Choosing N-representability conditions beyond P, Q and G: one S–F σ bond and two lone pairs of sulfur difluoride

Sulfur difluoride (F₂S, SMILES FSF, with its heavy atoms numbered from the left). Bond lengths in Å: F1–S 1.63. We keep 6 electrons in 6 localized RHF/6-31G orbitals, and freeze the other 28. Filled in the mean field: 1 = σ(F1–S), 2 = s(S), 3 = p(S). Empty: 4 = σ*(F1–S), 5 = outer p(S), 6 = outer s(S). Outer orbitals lie beyond the valence shells.

H = Σ h_pq E_pq + ½ Σ (pq|rs)(E_pq E_rs − δ_qr E_ps), where E_pq = a_p†a_q + b_p†b_q, and a and b annihilate up and down electrons. Our bounds are for this finite model, defined by these rounded integrals, with h_pq = h_qp, (pq|rs) = (qp|rs) = (rs|pq) and all others zero. Repulsion integrals under 8 were replaced by their mean field. All energies are in millihartree.
h11 = −3260, h22 = −3010, h33 = −2588, h44 = −2394, h55 = −1475, h66 = −1540, h12 = −221, h14 = 84, h16 = −11, h24 = 130, h26 = 326, h35 = 396, h46 = 105
(11|11) = 800, (11|22) = 358, (11|33) = 369, (11|44) = 566, (11|55) = 290, (11|66) = 289, (22|22) = 577, (22|33) = 492, (22|44) = 424, (22|55) = 358, (22|66) = 401, (33|33) = 504, (33|44) = 405, (33|55) = 366, (33|66) = 354, (44|44) = 492, (44|55) = 310, (44|66) = 323, (55|55) = 310, (55|66) = 293, (66|66) = 333
(12|12) = 19, (13|13) = 11, (14|14) = 157, (16|16) = 9, (23|23) = 104, (24|24) = 65, (25|25) = 23, (26|26) = 55, (34|34) = 25, (35|35) = 59, (36|36) = 19, (45|45) = 8, (46|46) = 20, (56|56) = 49
(11|12) = 30, (11|14) = 165, (11|16) = −23, (11|24) = −82, (11|26) = −34, (11|35) = −59, (11|46) = −66, (22|14) = −81, (22|16) = 9, (22|24) = 26, (22|26) = −108, (22|35) = −106, (22|46) = −14, (33|12) = 13, (33|14) = −67, (33|16) = 8, (33|24) = −11, (33|26) = −75, (33|35) = −100, (33|46) = −15, (44|12) = 15, (44|14) = 46, (44|16) = −11, (44|24) = −33, (44|26) = −56, (44|35) = −74, (44|46) = −37, (55|14) = −37, (55|26) = −37, (55|35) = −44, (55|46) = −8, (66|14) = −37, (66|24) = 22, (66|26) = −43, (66|35) = −43
(12|14) = −12, (12|24) = −32, (13|23) = 12, (13|34) = −16, (14|16) = −24, (14|24) = −16, (14|26) = 25, (14|35) = 27, (14|46) = −26, (15|23) = −8, (23|25) = −34, (23|34) = −19, (23|45) = 11, (23|56) = 56, (25|34) = 8, (25|36) = 15, (25|56) = −8, (26|35) = 43, (26|46) = 11, (34|45) = −8, (36|56) = 11

How cheaply can we bound the energy E of the lowest singlet to within 0.2? The variational 2-RDM (two-electron reduced density matrix) lower bound, or bootstrap, is a semidefinite program. Its unknowns are the one- and two-body moments (expectation values), and it minimizes ⟨H⟩ under conditions that the true state meets. The moments that it finds, the minimizer, need not be those of any state. They can be taken real, and averaged over spin rotations and the changes of orbitals' signs that leave H unchanged. We start with the sum rules ⟨N⟩ = 6, ⟨E_pq N⟩ = 6⟨E_pq⟩ and ⟨S²⟩ = 0, and with ⟨O†O⟩ ≥ 0 for every O that removes two electrons (the P condition), adds two (Q) or moves one (G). At each step we try further conditions, going on to larger ones, up to a limit, if none gains much. We shortlist them by their results, and from that list keep the cheapest that meets the target, or else the cheapest that gains at least nine tenths as much as the best.

For orbital 1, say, α1 = a1†a1, β1 = b1†b1, α1′ = 1 − α1, n1 = E11, m1 = 2 − n1, S1 is its spin, and z1, s1 and d1 project on zero, single and double occupation. A configuration lists the number of electrons in each orbital. The upper bound comes from a truncated configuration-interaction (CI) trial state, here multireference CISD (up to two electrons moved from 222000 or 022200), at −11257.556. Its main configurations, with their weights rounded down, are 222000 97.9%, 022200 0.90%, 202200 0.18%, 211011 0.17%, 220020 0.16%, 112200 0.16%. We build several such states with the help of full CI, which is affordable here, and pick one with a small error. Full CI also guides the search, by showing how much is left to gain. Numbers are computed in floating point unless they are called proved. Proved bounds are rounded outwards. Unproved energies and gains can be off by 1 in their last digit, as we round them so that they add up. Working uses the printed numbers, an expectation value given without working uses the unrounded moments, and a 0 may be a small number rounded.

Step 1. P, Q and G give −11259.382, which leaves a gap of 1.826. We show a few of the moments, rounded, in units of 10⁻⁴. We mostly pick ones that differ a lot from the trial state's, or that a test below depends on.
moment | meaning | trial state | minimizer
m1n5 | holes in σ(F1–S) times electrons in outer p(S) | 9 | 60
m2m3 | holes in s(S) times holes in p(S) | 20 | 57
m2n4 | holes in s(S) times electrons in σ*(F1–S) | 118 | 159
m2n6 | holes in s(S) times electrons in outer s(S) | 50 | 85
n4n5 | electrons in σ*(F1–S) times electrons in outer p(S) | 11 | 78
E42² | a pair from s(S) to σ*(F1–S) | −862 | −991
E62E53 | electrons from s(S) to outer s(S) and from p(S) to outer p(S) | −763 | −867
Against the trial state, the minimizer changes the terms of H that move no electrons by +2.93. Among the others, it saves most on moving two electrons from s(S) and p(S) to outer p(S) and outer s(S) (−0.93), then a pair from s(S) to σ*(F1–S) (−0.84), then a pair from p(S) to outer p(S) (−0.44).
With K = n4 + n5 + n6 electrons excited, ⟨K(K − 1)⟩/⟨K⟩ would be 1 for double excitations alone. It is 1.00 in the trial state and 1.51 in the minimizer, whose excitations come in larger bunches.

Erdahl's T1 condition is ⟨O†O + OO†⟩ ≥ 0 for any sum O of products of three annihilators. The three-body terms cancel. T2 is like T1, but for products of a creator followed by two annihilators. The negative eigenvalues of the whole T1 matrix, over spin orbitals, add up to −402 in those units, with most weight on products of the orbitals 246 (10%), 135 (8%), 134 (6%) and 124 (6%). Those of T2 add up to −1952, led by 4†15 (3%), 1†26 (3%), 4†14 (3%) and 2†14 (3%).

To find the numbered tests, we scan thousands of simple inequalities at the minimizer, and pick a few that it breaks, favouring short ones with a large estimated gain.

(1) This tests the amplitude for moving two electrons from s(S) and outer p(S) to p(S) and outer s(S) with the T2 operators u = E32a4, v = E56a4 and w = E23a4, writing (u,v) for ⟨u†v + vu†⟩.
(u,u) = ⟨m2 − ½ m2m3 − ½ m2n4 + ½ m3n4 − 2 S2·S3⟩ = 105 − ½(57) − ½(159) + ½(83) − 2(−4) = 46.5
(v,v) = ⟨n5 − ½ n4n5 + ½ n4n6 − ½ n5n6 − 2 S5·S6⟩ = 81 − ½(78) + ½(39) − ½(33) − 2(−9) = 63
(w,w) = ⟨m3 − ½ m2m3 + ½ m2n4 − ½ m3n4 − 2 S2·S3⟩ = 94 − ½(57) + ½(159) − ½(83) − 2(−4) = 111.5
(u,v) = ⟨E32E65⟩ = −60
(u,w) = ⟨E32²⟩ = 41
(v,w) = ⟨E23E65⟩ = −23
For O = 4u + 3v − w, (O,O) = 16(46.5) + 9(63) + 111.5 + 24(−60) − 8(41) − 6(−23) = −207.5, which is impossible. The trial state gives 259. Mixing in 207.5/466.5 ≈ 44% of the trial state would repair it, so alone it can close at most that much of the gap.

(2) An odd number of electrons in s(S), σ*(F1–S) and outer s(S) leaves a net spin. With Y = m2 − n4 − n6 + 1 and T = S2 − S4 + S6, Y + 2Tz is odd, so its square is at least 1, and averaging over rotations gives 3Y² + 4T² ≥ 3.
⟨Y²⟩ = ⟨1 + 3 m2 − n4 − n6 + 2 z2 + 2 d4 + 2 d6 − 2 m2n4 − 2 m2n6 + 2 n4n6⟩ = 10000 + 3(105) − 293 − 58 + 2(37) + 2(139) + 2(14) − 2(159) − 2(85) + 2(39) = 9934
⟨T²⟩ = ⟨¾ s2 + ¾ s4 + ¾ s6 − 2 S2·S4 + 2 S2·S6 − 2 S4·S6⟩ = ¾(31) + ¾(16) + ¾(30) − 2(0) + 2(−13) − 2(1) = 29.75
⟨3Y² + 4T² − 3⟩ = 3(9934) + 4(29.75) − 30000 = −79, which is impossible. The trial state gives 104. So alone it can close at most 79/183 ≈ 43% of the gap.

T2′ extends T2 by letting each of its two squares add its own single annihilators, on any of the same orbitals, to O. Braces limit O to some orbitals. Three sets in braces give the orbitals for each of O's three factors. Doublet or quartet limits O to that spin. We can ask that a few orbitals have a positive reduced density matrix, with only the electron numbers and spins that the other orbitals can complete. Its higher moments are new unknowns, shared with any other condition on those orbitals.
A condition's cost is its number of Lagrange multipliers: one for an equation or inequality, and r(r + 1)/2 for each spin block with r rows, which makes 2034 for P, Q and G. Its least eigenvalue is that of its matrix at the current minimizer, in the moments' units, with a row for each distinct product of operators. Its gain is the rise in the bound when we add it and solve again. A density matrix has a row for each allowed state. Higher moments are chosen to make the least eigenvalue as large as possible, even where kept conditions share them.
To search for good orbitals for a type of condition, we estimate the gains of many choices, solve with up to three of the most promising, and list the best. Other candidates may just take the orbitals of a numbered test. In all we solve with 16 conditions, and list 8.
condition | cost | least eigenvalue | gain
(1) alone | 1 | – | 0.016
(2) alone | 1 | – | 0.016
density matrix of {1,2} | 15 | −0.43 | 0.002
(2) for every choice of orbitals | 60 | – | 0.016
T2′ on {4,6} | 81 | −0.77 | 0.000
quartet T1 | 210 | −6.2 | 0.143
quartet T2 on {1,2,4,6} | 300 | −11 | 0.636
T2 on {1,2}†{4,6}{1,2,4} | 308 | −9.7 | 0.152
We keep quartet T2 on {1,2,4,6}, and the gap falls to 1.190.

Step 2.
moment | meaning | trial state | minimizer
m1m3 | holes in σ(F1–S) times holes in p(S) | 9 | 55
m3n5 | holes in p(S) times electrons in outer p(S) | 97 | 136
n4n5 | electrons in σ*(F1–S) times electrons in outer p(S) | 11 | 75
E32² | a pair from s(S) to p(S) | 39 | 42
E52E63 | electrons from s(S) to outer p(S) and from p(S) to outer s(S) | 66 | −87
⟨K(K − 1)⟩/⟨K⟩ is 1.39, against 1.00 in the trial state.

The negative eigenvalues of T1 add up to −271, led by 135 (9%), 246 (7%), 335 (6%) and 134 (6%). Those of T2 add up to −1329, led by 4†15 (4%), 4†35 (3%), 5†14 (3%) and 4†14 (3%).

(3) This tests the amplitude for moving a pair from s(S) to p(S) with the T1 operators u = a3b3a5, v = a2b2a5 and w = a1b1a5.
(u,u) = ⟨α3β3α5 + α3′β3′α5′⟩ = ⟨½ n5 + z3 − ½ m3n5⟩ = ½(81) + 29 − ½(136) = 1.5
(v,v) = ⟨α2β2α5 + α2′β2′α5′⟩ = ⟨½ n5 + z2 − ½ m2n5⟩ = ½(81) + 32 − ½(42) = 51.5
(w,w) = ⟨α1β1α5 + α1′β1′α5′⟩ = ⟨½ n5 + z1 − ½ m1n5⟩ = ½(81) + 96 − ½(52) = 110.5
(u,v) = ⟨a3†b3†b2a2⟩ = ⟨½ E32²⟩ = ½(42) = 21
(u,w) = ⟨a3†b3†b1a1⟩ = ⟨½ E31²⟩ = ½(50) = 25
(v,w) = ⟨a2†b2†b1a1⟩ = ⟨½ E21²⟩ = ½(90) = 45
For O = 8u − 2v − w, (O,O) = 64(1.5) + 4(51.5) + 110.5 − 32(21) − 16(25) + 4(45) = −479.5, which is impossible. The trial state gives 106.

(4) X = m3 − n5, or 2 less the electrons in p(S) and outer p(S), takes integer values, so X² ≥ X.
⟨X⟩ = ⟨m3 − n5⟩ = 98 − 81 = 17
⟨X²⟩ = ⟨m3 + n5 + 2 z3 + 2 d5 − 2 m3n5⟩ = 98 + 81 + 2(29) + 2(22) − 2(136) = 9
⟨½X(X − 1)⟩ = ½(9) − ½(17) = −4, which is impossible. The trial state gives 12.1. So alone it can close at most 4/16.1 ≈ 25% of the gap.

We solve with 25 conditions, and list 12. From a long list like this one we also drop some at random, but never the best of all.
condition | cost | least eigenvalue | gain
(4) alone | 1 | – | 0.007
(3) with any coefficients | 6 | −7.0 | 0.093
(4) for every choice of orbitals | 15 | – | 0.007
T1 on {5}{1,2,3}{1,2,3} | 51 | −7.1 | 0.095
T1 on {5}{1,2,3}{1,2,3,5} | 84 | −7.1 | 0.099
T2 on {1,4}†{1,4}{3,5} | 172 | −8.2 | 0.062
quartet T1 | 210 | −3.7 | 0.095
T1 on {2,3,5,6} | 220 | −6.6 | 0.108
T2 on {1,2}†{4,6}{1,2,4} | 308 | −1.1 | 0.005
quartet T2 on {1,4,5}†{1,3,4,5}{2,3,4,5} | 465 | −12 | 0.200
T2 on {1,4}†{3,5}{1,2,4,6} | 664 | −11 | 0.204
T1 on {1,2,3,4}{1,2,3,4}{1,2,4,5} | 721 | −13 | 0.265
The last addition has cut the gain of T2 on {1,2}†{4,6}{1,2,4} from 0.152 to 0.005. We keep T1 on {1,2,3,4}{1,2,3,4}{1,2,4,5}, and the gap falls to 0.925.

Step 3. The unit is now 10⁻⁵.
moment | meaning | trial state | minimizer
m3 | holes in p(S) | 813 | 992
m1n5 | holes in σ(F1–S) times electrons in outer p(S) | 91 | 202
m3n5 | holes in p(S) times electrons in outer p(S) | 975 | 1210
n4n5 | electrons in σ*(F1–S) times electrons in outer p(S) | 108 | 337
E53² | a pair from p(S) to outer p(S) | −8236 | −9005
⟨K(K − 1)⟩/⟨K⟩ is 1.19, against 1.00 in the trial state.

The negative eigenvalues of T1 add up to −1037, led by 246 (9%), 245 (7%), 256 (7%) and 136 (6%). Those of T2 add up to −5071, led by 2†25 (4%), 2†13 (3%), 2†23 (3%) and 4†26 (3%).

(5) This tests the amplitude for moving two electrons from p(S) and outer p(S) to s(S) and outer s(S) with the T1 operators u = a1a3a5, v = a1a2a6 and w = a1a2a4.
(u,u) = ⟨α1α3α5 + α1′α3′α5′⟩ = ⟨½ n5 + ¼ m1m3 − ¼ m1n5 − ¼ m3n5 + ⅓ S1·S3 + ⅓ S1·S5 + ⅓ S3·S5⟩ = 12
(v,v) = ⟨α1α2α6 + α1′α2′α6′⟩ = ⟨½ n6 + ¼ m1m2 − ¼ m1n6 − ¼ m2n6 + ⅓ S1·S2 + ⅓ S1·S6 + ⅓ S2·S6⟩ = 42
(w,w) = ⟨α1α2α4 + α1′α2′α4′⟩ = ⟨½ n4 + ¼ m1m2 − ¼ m1n4 − ¼ m2n4 + ⅓ S1·S2 + ⅓ S1·S4 + ⅓ S2·S4⟩ = 96
(u,v) = ⟨a2†a6†a5a3⟩ = ⟨⅙ E23E65 − ⅙ E63E25⟩ = −29
(u,w) = ⟨a3†a5†a4a2⟩ = ⟨⅙ E32E54 − ⅙ E52E34⟩ = −30
(v,w) = ⟨a6†a4 − a6†a4α1′ − a6†a4α2′⟩ = ⟨½ E64 − ⅙ E64m1 − ⅙ E64m2 − ⅙ E61E14 − ⅙ E62E24⟩ = 35
For O = 5u + 3v + w, (O,O) = 25(12) + 9(42) + 96 + 30(−29) + 10(−30) + 6(35) = −186, which is impossible. The trial state gives 24.7.

We solve with 26 conditions, and list 12.
condition | cost | least eigenvalue | gain
(5) with any coefficients | 6 | −6.2 | 0.033
T2′ on {1,2} | 81 | 27 | 0.000
T1 on {1}{2,3}{4,5,6} | 99 | −6.2 | 0.034
density matrix of {1,2,4} | 105 | −1.4 | 0.048
T2 on {1,2,4,6}†{2}{3,5} | 172 | −11 | 0.011
quartet T2 on {1,2,3,4} | 300 | −15 | 0.027
T2′ on {1,2,4} | 606 | −11 | 0.016
T2 on {1,4}†{3,5}{1,2,4,6} | 664 | −26 | 0.057
T1 on {4,6}{3,4,5}{1,2,3,4} | 735 | −44 | 0.122
density matrix of {1,2,4,6} | 860 | −1.7 | 0.318
T1 on {2,3,4,5,6} | 875 | −32 | 0.168
T2′ on {1,2,4,6}†{1,2}{3,5} | 1126 | −49 | 0.114
We keep the density matrix of {1,2,4,6}, and the gap falls to 0.607.

Step 4. The unit is now 10⁻⁴.
moment | meaning | trial state | minimizer
m2m3 | holes in s(S) times holes in p(S) | 20 | 37
m3n4 | holes in p(S) times electrons in σ*(F1–S) | 40 | 62
n4n5 | electrons in σ*(F1–S) times electrons in outer p(S) | 11 | 34
E42² | a pair from s(S) to σ*(F1–S) | −862 | −900
E53² | a pair from p(S) to outer p(S) | −824 | −888
Against the trial state, the minimizer changes the terms of H that move no electrons by +1.41. Among the others, it saves most on moving a pair from p(S) to outer p(S) (−0.38), then a pair from s(S) to σ*(F1–S) (−0.25), then two electrons from σ(F1–S) and p(S) to σ*(F1–S) and outer p(S) (−0.17).
⟨K(K − 1)⟩/⟨K⟩ is 1.15, against 1.00 in the trial state.

The negative eigenvalues of T1 add up to −60, led by 135 (8%), 235 (7%), 256 (6%) and 345 (6%). Those of T2 add up to −347, led by 5†35 (4%), 4†15 (3%), 3†25 (3%) and 4†35 (3%).

We solve with 13 conditions, and list 7.
condition | cost | least eigenvalue | gain
quartet T1 | 210 | −0.66 | 0.017
T2 on {2,3,4,5,6}†{5}{2,3,6} | 585 | −1.4 | 0.020
quartet T2 on {1,2,3,5,6} | 1275 | −2.5 | 0.092
all of T1 | 2695 | −5.1 | 0.290
T2′ on {2,3,5,6} | 2928 | −2.2 | 0.027
T2′ on {2,3,4,5,6}†{2,3}{2,3,4,5,6} | 4725 | −4.6 | 0.100
T2 on {1,2,3,4,5,6}†{3,5}{1,2,3,4} | 4998 | −3.9 | 0.135
We keep all of T1, and the gap falls to 0.317.

Step 5. The unit is now 10⁻⁵.
moment | meaning | trial state | minimizer
m3 | holes in p(S) | 813 | 873
m2m3 | holes in s(S) times holes in p(S) | 199 | 297
n4n5 | electrons in σ*(F1–S) times electrons in outer p(S) | 108 | 187
E53² | a pair from p(S) to outer p(S) | −8236 | −8588
E41E53 | electrons from σ(F1–S) to σ*(F1–S) and from p(S) to outer p(S) | −5455 | −5725

The whole T1 matrix has hardly any negative part. The negative eigenvalues of T2 add up to −574, led by 5†35 (6%), 3†25 (4%), 6†35 (4%) and 3†35 (4%).

We solve with 8 conditions, and list 7.
condition | cost | least eigenvalue | gain
quartet T1 | 210 | 0 | 0.000
density matrix of {2,3,5,6} | 860 | −0.47 | 0.042
density matrices of {1,2,3,4} and {2,3,5,6} | 1720 | −0.47 | 0.053
quartet T2 | 4095 | −13 | 0.047
T2 on {1,2,3,4,5,6}†{3,5}{1,2,3,4} | 4998 | −10 | 0.006
T2 on {1,2,3,5,6}†{1,3,5,6}{2,3,4,5} | 12015 | −9.9 | 0.021
all of T2 | 27531 | −20 | 0.150
We keep all of T2, and the gap falls to 0.167.

These five additions cost 32107, and meet the target. Leaving out each addition in turn would lose 0.000, 0.000, 0.000, 0.000 and 0.150. So all of T1, the costliest that the target can spare, could now be dropped, which would save 2695 and leave a gap of 0.167. For comparison, P, Q and G would leave 0.471 with all of T1 at a cost of 2695, or 0.167 with all of T2′ at a cost of 30201.

For the conditions that we kept, the Lagrange multipliers write H as a constant plus terms with nonnegative expectation values (a sum-of-squares certificate, too long to print). Rounding them and the trial state, checking in exact arithmetic and rounding the result outwards proves −11257.723 ≤ E ≤ −11257.555.
Evaluating the certificate in the trial state shows where the remaining gap is, rounded so as to add up: 0.002 in P, 0.002 in Q, 0.016 in G, 0.001 in the density matrix of {1,2,4,6} and 0.146 in all of T2. The other conditions have under 0.001 each. Full CI gives −11257.710, so 0.154 of the gap is the trial state's own error.